Weighted clusters for the spin-1/2 ring-exchange model on a bond-depleted face-centred cubic lattice, J = (0.2, 0.8, 1), K = 1

Spins 1/2 sit on an infinite face-centred cubic lattice with 1/12 of its bonds removed. Its 3D cell has four sites (A1, A2, B1, B2), and B1(1,0,0) is B1 shifted by (1,0,0) cells. Each cell's 22 bonds form three symmetry classes:
class 1, J₁ = 0.2: A1–B1, A1–B1(1,0,0), A1–B1(0,−1,0), A1–B1(1,−1,0), A1–B2, A1–B2(1,0,0), A1–B2(0,1,0), A1–B2(1,1,0), A2–B1, A2–B1(−1,0,0), A2–B1(0,−1,0), A2–B1(−1,−1,0), A2–B2(0,0,−1), A2–B2(−1,0,−1), A2–B2(0,1,−1), A2–B2(−1,1,−1) (making a connected net)
class 2, J₂ = 0.8: B1–B1(1,0,0), B2–B2(0,1,0) (making chains)
class 3, J₃ = 1: A1–A1(1,0,0), A1–A1(0,1,0), A2–A2(1,0,0), A2–A2(0,1,0) (making sheets)
H = Σ J Sᵢ·Sⱼ + K Σ R counts each bond once, with K = 1 and ħ = 1. Each cell has a term R on the rings A1–B1(0,−1,0)–A2–B1, A1–B1(1,−1,0)–A2(2,0,0)–B1(1,0,0), A1–B2–A2(1,−1,1)–B2(1,0,0) and A1–B2(0,1,0)–A2(1,1,1)–B2(1,1,0). It is the cyclic permutation of the four spins plus its inverse. Bound the ground-state energy per site, e.

Bounds are rounded outwards (lower ones down, upper ones up). Unless stated otherwise, gaps and percentages come from the printed numbers.

Let c₁, c₂, c₃ be the means of ⟨S·S⟩ over each class and r that of ⟨R⟩ over the rings. Then e = 0.8 c₁ + 0.4 c₂ + c₃ + r. One bond has S·S = −3/4, 1/4 at total spin 0, 1, with levels −0.15, 0.05 in class 1; −0.6, 0.2 in class 2; −0.75, 0.25 in class 3. R lies between −2 and 2. Term by term, e ≥ −4 × 0.15 − (1/2) × 0.6 − 0.75 − 2 = −3.6500.

Any state bounds e from above. These repeat a unit along the given cell vectors, perhaps with commuting or disjoint gates on top, so that interval arithmetic can evaluate them on the infinite lattice.
optimized unit | repeated by | e ≤
eight unentangled spins | (1,1,0) (1,−1,0) (0,0,1) | −0.85 + 10⁻⁶
one 16-site cluster | (2,0,0) (1,1,−1) (0,2,0) | −0.9481
one 16-site cluster joined by four 4-site gates | (2,0,0) (1,1,−1) (0,2,0) | −0.9906

For Anderson's cluster bound, spread one cell's total couplings, 3.2 for c₁, 1.6 for c₂, 4 for c₃ and 4 for r, over the matching terms in a cluster, to make an operator W. Averaged over its symmetry copies, ⟨W⟩ = 4e in the ground state, so e ≥ λ/4 for its lowest eigenvalue λ. The weights can be tuned, and other terms added with weights that cancel over equivalent places, since neither changes that average. These are five of 36 clusters tried with tuned weights, each the best trade-off of bound and simplicity in its size range, except IV, picked as a weaker contrast:
I, a triangle with six of its 20 neighbours: A1, B1, B1(1,0,0), A2(1,0,0), A2(1,1,0), B1(0,−1,0), B1(1,−1,0), A1(1,0,0), A1(−1,0,0)
II, a triangle with eight of its 20 neighbours: A1, B1, B1(1,0,0), A1(0,1,0), A2(1,0,0), B1(0,−1,0), B1(1,−1,0), A1(1,0,0), A1(−1,0,0), A2, A2(2,0,0)
III, B1 with its ten neighbours and two further sites: B1, B1(1,0,0), B1(−1,0,0), A1, A2, A1(−1,0,0), A1(0,1,0), A2(1,0,0), A2(0,1,0), A1(−1,1,0), A2(1,1,0), B1(0,1,0), B1(0,−1,0)
IV, a triangle with ten of its 22 neighbours: A1, B1, A1(0,1,0), B1(1,0,0), B2(0,1,0), A1(−1,0,0), A1(−1,1,0), A2(1,0,0), A2(1,1,0), B1(0,1,0), B1(0,−1,0), B2, B2(0,2,0)
V, a tetrahedron with twelve of its 24 neighbours: A1, B1, A1(0,1,0), B1(1,0,0), A2(1,0,0), A2(1,1,0), B2(0,1,0), B2(1,1,0), A1(1,0,0), A1(−1,0,0), A1(1,1,0), A1(−1,1,0), B1(0,1,0), B1(0,−1,0), B1(1,1,0), B1(1,−1,0)

The table has certified lower bounds on e, with the number of free weights in brackets. The gap is from a row's best bound to the best trial state's energy, relative to 1.2406, that state's depth below the infinite-temperature energy 0.25.
cluster | sites | bonds by class | equal weights | tuned weights | added pair terms | added four-site terms | gap | seconds
I | 9 | 14+2+3 | −2.0972 | −1.8784 (8) | −1.8782 (9) | −1.8454 (60) | 69% | 0.9
II | 11 | 18+2+5 | −2.0300 | −1.7079 (12) | −1.7059 (18) | not run | 58% | 0.9
III | 13 | 24+2+8 | −1.7071 | −1.6404 (3) | none free | −1.6387 (10) | 52% | 2
IV | 13 | 24+3+5 | −2.1541 | −1.7563 (15) | −1.7478 (23) | not run | 61% | 3
V | 16 | 32+3+8 | −1.8312 | −1.6243 (11) | −1.6088 (17) | not run | 50% | 23
On V, tuned weights close 25% of the gap from −1.8312 and added pair terms 1.8%. The 11 sites of II beat the 13 of IV by 0.0419.

Number the sites of V from 1 to 16. Each row's terms share its weight evenly.
for | terms | equal weight | mean in a ground state of that W | tuned weight
c₁ | 1–2, 1–4, 2–3, 3–4 | 0.4 | −0.027 | 5.33
c₁ | 1–7, 1–8, 3–7, 3–8 | 0.4 | −0.020 | 0.61
c₁ | 1–14, 1–16, 3–13, 3–15 | 0.4 | 0.018 | 1.53
c₁ | 2–5, 2–6, 4–5, 4–6 | 0.4 | −0.137 | 0.87
c₁ | 2–10, 2–12, 4–9, 4–11 | 0.4 | −0.182 | −0.47
c₁ | 5–14, 5–16, 6–13, 6–15 | 0.4 | −0.214 | −2.66
c₁ | 7–10, 7–12, 8–9, 8–11 | 0.4 | −0.004 | 0.9
c₁ | 9–16, 10–14, 11–15, 12–13 | 0.4 | −0.312 | −2.91
c₂ | 2–4 | 8/15 | −0.140 | 1.67
c₂ | 13–15, 14–16 | 16/15 | −0.217 | −0.07
c₃ | 1–3 | 0.5 | −0.397 | 0.43
c₃ | 1–9, 1–10, 3–11, 3–12 | 2 | −0.308 | 1.5
c₃ | 5–6 | 0.5 | −0.138 | 1.19
c₃ | 9–11, 10–12 | 1 | −0.159 | 0.88
r | 9–16–5–4, 10–14–5–2, 11–4–6–15, 12–2–6–13 | 4 | −1.407 | 4
Equal weights let c₁ be −0.312 on 9–16 but 0.018 on the equivalent 1–14. Tuning gives these two terms the weights −0.73 and 0.38, and both means become −0.065 in a mixture of the tuned W's lowest states. For total Sᶻ = 0, 1, 2, 3, 4, W's lowest levels are −6.4970, −6.4900, −6.3065, −6.0838, −5.6288, and no other sector goes below the least of them. With these rounded weights, interval Cholesky factorization proves W ≥ −6.4970, so e ≥ −1.6243.

That optimum still tells apart operators that the lattice makes equivalent. Added terms equalize the sets (a), (b) and (c) in turn, each the best of up to four tried, using five of the six further free weights.
set | added terms | mean just before its turn | weight
(a) | S·S on 1–13, 1–15, 3–14, 3–16 | 0.045 | 1.19
(a) | S·S on 5–13, 5–15, 6–14, 6–16 | −0.010 | −0.65
(a) | S·S on 7–9, 7–11, 8–10, 8–12 | 0.029 | 0.07
(a) | S·S on 9–15, 10–13, 11–16, 12–14 | −0.020 | −0.61
(b) | S·S on 2–9, 2–11, 4–10, 4–12 | 0.025 | 0.71
(b) | S·S on 9–14, 10–16, 11–13, 12–15 | −0.009 | −0.71
(c) | S·S on 2–8, 4–7 | −0.004 | 0.21
(c) | S·S on 7–13, 7–14, 8–15, 8–16 | −0.075 | −0.21
The 15 earlier weights are now 6.05, 0.74, 1.55, 1.05, −0.53, −3.21, 1.01, −3.46, 1.78, −0.18, 0.63, 1.42, 1.21, 0.74, 4. With this rounding, W ≥ −6.4366, so e ≥ −1.6092, a gain of 0.0151. With unrounded weights, the three steps bring 70%, 19% and 11% of the gain. The table's −1.6088 comes from a separate certificate, with all 17 free weights tuned to seven decimals.

The best lower bound is the table's entry for V with added pair terms, whose certificate isn't printed. So −1.6088 ≤ e ≤ −0.9906, which is 0.1406 to 0.7588 below the unentangled state's −0.85. Diagonalizing 20 sites with periods (2,−1,0) (1,2,0) (0,0,1) gives an uncertified −0.8673, which the upper bound rules out for the infinite lattice.
uncertified mean | optimum of cluster V | best trial state | difference × coefficient in e
c₁ | −0.0641 | −0.0156 | 0.0388
c₂ | −0.2451 | −0.2558 | −0.0043
c₃ | −0.2608 | −0.2602 | 0.0006
r | −1.1987 | −0.6156 | 0.5831
The last column adds up to 0.6182, which is cluster V's gap.

Retuning cluster III, without added terms, at other values of K gives these bounds, beside its uncertified means:
K | e ≥ | c₁ | c₂ | c₃ | r
0.25 | −0.7779 | −0.02 | −0.38 | −0.43 | −0.70
0.5 | −1.0094 | −0.02 | −0.26 | −0.34 | −1.10
0.75 | −1.3084 | −0.02 | −0.20 | −0.26 | −1.28
1.25 | −1.9901 | −0.005 | −0.15 | −0.15 | −1.42
1.5 | −2.3493 | −0.003 | −0.14 | −0.12 | −1.45
2 | −3.0809 | −0.001 | −0.12 | −0.08 | −1.47
Used as a trial state at another K, the original ground state has energy e + (r)(K − 1), which can't be below that row's bound. Since e ≤ −0.9906, K = 0.25 gives r ≤ (−0.7779 + 0.9906)/(−0.75) ≤ −0.283.